Weighted clusters for the spin-1/2 XXZ model on a modulated diamond lattice, J = (1, 0.2, 0.8), Δ = 2

Spins 1/2 sit on an infinite diamond lattice with a periodic pattern of couplings. Its 3D cell has eight sites (A1 to A4, B1, B2, C1, C2), and B2(0,0,−1) is B2 shifted by (0,0,−1) cells. Each cell's 16 bonds form three symmetry classes:
class 1, J₁ = 1: A1–B2(0,0,−1), A2–B1, A3–B2, A4–B1 (making three-site paths)
class 2, J₂ = 0.2: A1–C1, A1–C2, A2–C1(0,1,0), A2–C2(0,1,1), A3–C1, A3–C2(−1,0,1), A4–C1(1,1,0), A4–C2(0,1,0) (making sheets)
class 3, J₃ = 0.8: A1–B1, A2–B2, A3–B1(−1,0,0), A4–B2(1,0,−1) (making three-site paths)
H = Σ J (SˣᵢSˣⱼ + SʸᵢSʸⱼ + Δ SᶻᵢSᶻⱼ) counts each bond once, with Δ = 2 and ħ = 1. Bound the ground-state energy per site, e.

Bounds are rounded outwards (lower ones down, upper ones up). Unless stated otherwise, gaps and percentages come from the printed numbers.

Let t₁, t₂, t₃ be the means of ⟨SˣSˣ + SʸSʸ⟩ over each class and z₁, z₂, z₃ those of ⟨SᶻSᶻ⟩ over each class. Then e = 0.5 t₁ + 0.2 t₂ + 0.4 t₃ + z₁ + 0.4 z₂ + 0.8 z₃. One bond splits by its total Sᶻ, with levels −1, 0, 0.5 in class 1; −0.2, 0, 0.1 in class 2; −0.8, 0, 0.4 in class 3. Term by term, e ≥ −(1/2) × 1 − 0.2 − (1/2) × 0.8 = −1.1000.

Any state bounds e from above. These repeat a unit along the given cell vectors, perhaps with commuting or disjoint gates on top, so that interval arithmetic can evaluate them on the infinite lattice.
optimized unit | repeated by | e ≤
eight unentangled spins | (1,0,0) (0,1,0) (0,0,1) | −0.55 + 10⁻⁶
eight spins with 16 commuting gates exp(−iθSᶻSᶻ), one a bond, in local axes | (1,0,0) (0,1,0) (0,0,1) | −0.6020
one 16-site cluster | (1,1,0) (1,0,1) (0,1,1) | −0.5925
one 16-site cluster joined by four 4-site gates | (1,1,0) (1,0,1) (0,1,1) | −0.6021

For Anderson's cluster bound, spread one cell's total couplings, 4 for t₁, 1.6 for t₂, 3.2 for t₃, 8 for z₁, 3.2 for z₂ and 6.4 for z₃, over the matching terms in a cluster, to make an operator W. Averaged over its symmetry copies, ⟨W⟩ = 8e in the ground state, so e ≥ λ/8 for its lowest eigenvalue λ. The weights can be tuned, and other terms added with weights that cancel over equivalent places, since neither changes that average. These are five of 38 clusters tried with tuned weights, each the best trade-off of bound and simplicity in its size range, except IV, picked as a weaker contrast:
I, a class-1 bond with five of its six neighbours: A1, B2(0,0,−1), A3(0,0,−1), A2(0,0,−1), A4(−1,0,0), C1, C2
II, a class-3 bond with its six neighbours and one further site: A1, B1, A3(1,0,0), B2(0,0,−1), A3(0,0,−1), A2, A4, C1, C2
III, a class-1 bond with its six neighbours and three further sites: A1, B2(0,0,−1), A3(0,0,−1), B1, A3(1,0,0), A2(0,0,−1), A4(−1,0,0), C1, C2, A2, A4
IV, B1 with its four neighbours and seven further sites: B1, A1, A3(1,0,0), C1, C2, C1(1,0,0), C2(0,0,1), A2(0,−1,0), A4(0,−1,0), B1(0,−1,0), A2, A4
V, A1 with its four neighbours and eight further sites: A1, B1, B2(0,0,−1), A3(0,0,−1), C1, C2, A2(0,−1,−1), A4(−1,−1,0), A2(0,0,−1), A4(−1,0,0), A2, A4, A3(1,0,0)

The table has certified lower bounds on e, with the number of free weights in brackets. The gap is from a row's best bound to the best trial state's energy, relative to that energy's magnitude, 0.6021.
cluster | sites | bonds by class | equal weights | tuned weights | added pair terms | added four-site terms | gap | seconds
I | 7 | 2+2+2 | −0.6305 | −0.6256 (2) | −0.6246 (4) | −0.6245 (15) | 3.7% | 0.4
II | 9 | 4+2+2 | −0.6431 | −0.6167 (6) | −0.6098 (10) | not run | 1.3% | 0.7
III | 11 | 4+2+4 | −0.6287 | −0.6093 (8) | −0.6063 (20) | not run | 0.70% | 2
IV | 12 | 4+8+2 | −0.6440 | −0.6238 (4) | −0.6206 (8) | not run | 3.1% | 2
V | 13 | 4+4+4 | −0.6390 | −0.6086 (10) | −0.6056 (28) | not run | 0.58% | 7
On V, tuned weights close 82% of the gap from −0.6390 and added pair terms 8.1%. The 11 sites of III beat the 12 of IV by 0.0143.

Number the sites of III from 1 to 11. Each row's terms share its weight evenly.
for | terms | equal weight | mean in a ground state of that W | tuned weight
t₁ | 1–2 | 1 | −0.086 | 1.28
t₁ | 2–3 | 1 | −0.172 | 1.02
t₁ | 4–10, 4–11 | 2 | −0.168 | 1.7
t₂ | 1–8, 1–9 | 1.6 | −0.155 | 1.6
t₃ | 1–4 | 0.8 | −0.063 | 1.04
t₃ | 2–6, 2–7 | 1.6 | −0.128 | 1.52
t₃ | 4–5 | 0.8 | −0.125 | 0.64
z₁ | 1–2 | 2 | −0.195 | 7.27
z₁ | 2–3 | 2 | −0.228 | 0.27
z₁ | 4–10, 4–11 | 4 | −0.224 | 0.46
z₂ | 1–8, 1–9 | 3.2 | −0.230 | 3.2
z₃ | 1–4 | 1.6 | −0.188 | 6.08
z₃ | 2–6, 2–7 | 3.2 | −0.221 | 0.23
z₃ | 4–5 | 1.6 | −0.217 | 0.09
Equal weights let t₁ be −0.172 on 2–3 but −0.086 on the equivalent 1–2. Tuning gives these two terms the weights 1.0 and 1.3, and both means become −0.137 in a mixture of the tuned W's lowest states. For total Sᶻ = 1/2, 3/2, 5/2, 7/2, 9/2, W's lowest levels are −4.8741, −4.8741, −4.6243, −4.3751, −4.0607, and no other sector goes below the least of them. With these rounded weights, interval Cholesky factorization proves W ≥ −4.8742, so e ≥ −0.6093.

That optimum still tells apart operators that the lattice makes equivalent. Added terms equalize the sets (a), (b) and (c) in turn, each the best of up to four tried, using seven of the twelve further free weights.
set | added terms | mean just before its turn | weight
(a) | Sᶻ₁Sᶻ₆, Sᶻ₁Sᶻ₇ | 0.217 | −2.637
(a) | Sᶻ₁Sᶻ₁₀, Sᶻ₁Sᶻ₁₁ | 0.216 | −1.738
(a) | Sᶻ₃Sᶻ₇, Sᶻ₃Sᶻ₆ | 0.225 | 2.104
(a) | Sᶻ₅Sᶻ₁₁, Sᶻ₅Sᶻ₁₀ | 0.226 | 2.271
(b) | SˣSˣ + SʸSʸ on 1–6, 1–7 | 0.018 | −0.095
(b) | SˣSˣ + SʸSʸ on 1–10, 1–11 | 0.017 | −0.228
(b) | SˣSˣ + SʸSʸ on 3–6, 3–7 | 0.031 | 0.217
(b) | SˣSˣ + SʸSʸ on 5–10, 5–11 | 0.031 | 0.106
(c) | Sᶻ₁Sᶻ₅ | 0.217 | −0.973
(c) | Sᶻ₆Sᶻ₇ | 0.224 | 0.973
The 14 earlier weights are now 2.068, 0.664, 1.268, 1.6, 1.484, 1.436, 0.28, 4.923, 2.212, 0.865, 3.2, 3.128, 1.769, 1.503. With this rounding, W ≥ −4.8540, so e ≥ −0.6068, a gain of 0.0025. With unrounded weights, the three steps bring 73%, 16% and 11% of the gain. The table's −0.6063 comes from a separate certificate, with all 20 free weights tuned to seven decimals.

The best lower bound is the table's entry for V with added pair terms, whose certificate isn't printed. So −0.6056 ≤ e ≤ −0.6021, which is 0.0521 to 0.0556 below the unentangled state's −0.55. Quantum Monte Carlo on 1728 sites at temperature 1/40 gives an uncertified −0.6040 ± 0.0001, 46% of the way from the lower bound to the upper.
uncertified mean | optimum of cluster V | best trial state | difference × coefficient in e
t₁ | −0.1271 | −0.1217 | 0.0027
t₂ | −0.0523 | −0.0241 | 0.0056
t₃ | −0.0910 | −0.0866 | 0.0018
z₁ | −0.2268 | −0.2295 | −0.0027
z₂ | −0.2330 | −0.2362 | −0.0013
z₃ | −0.2190 | −0.2223 | −0.0026
The last column adds up to 0.0035, which is cluster V's gap.

Retuning cluster III, without added terms, at other values of Δ gives these bounds, beside some of its uncertified means:
Δ | e ≥ | z₁ | z₂ | z₃
0.5 | −0.3524 | −0.09 | −0.06 | −0.06
1 | −0.4011 | −0.13 | −0.12 | −0.11
1.5 | −0.4930 | −0.20 | −0.20 | −0.19
2.5 | −0.7344 | −0.23 | −0.24 | −0.23
3 | −0.8638 | −0.24 | −0.24 | −0.24
4 | −1.1289 | −0.24 | −0.25 | −0.24
Used as a trial state at another Δ, the original ground state has energy e + (0.5 z₁ + 0.2 z₂ + 0.4 z₃)(Δ − 2), which can't be below that row's bound. Since e ≤ −0.6021, Δ = 3 gives 0.5 z₁ + 0.2 z₂ + 0.4 z₃ ≥ (−0.8638 + 0.6021)/1 ≥ −0.262 and Δ = 1.5 gives 0.5 z₁ + 0.2 z₂ + 0.4 z₃ ≤ (−0.4930 + 0.6021)/(−0.5) ≤ −0.218.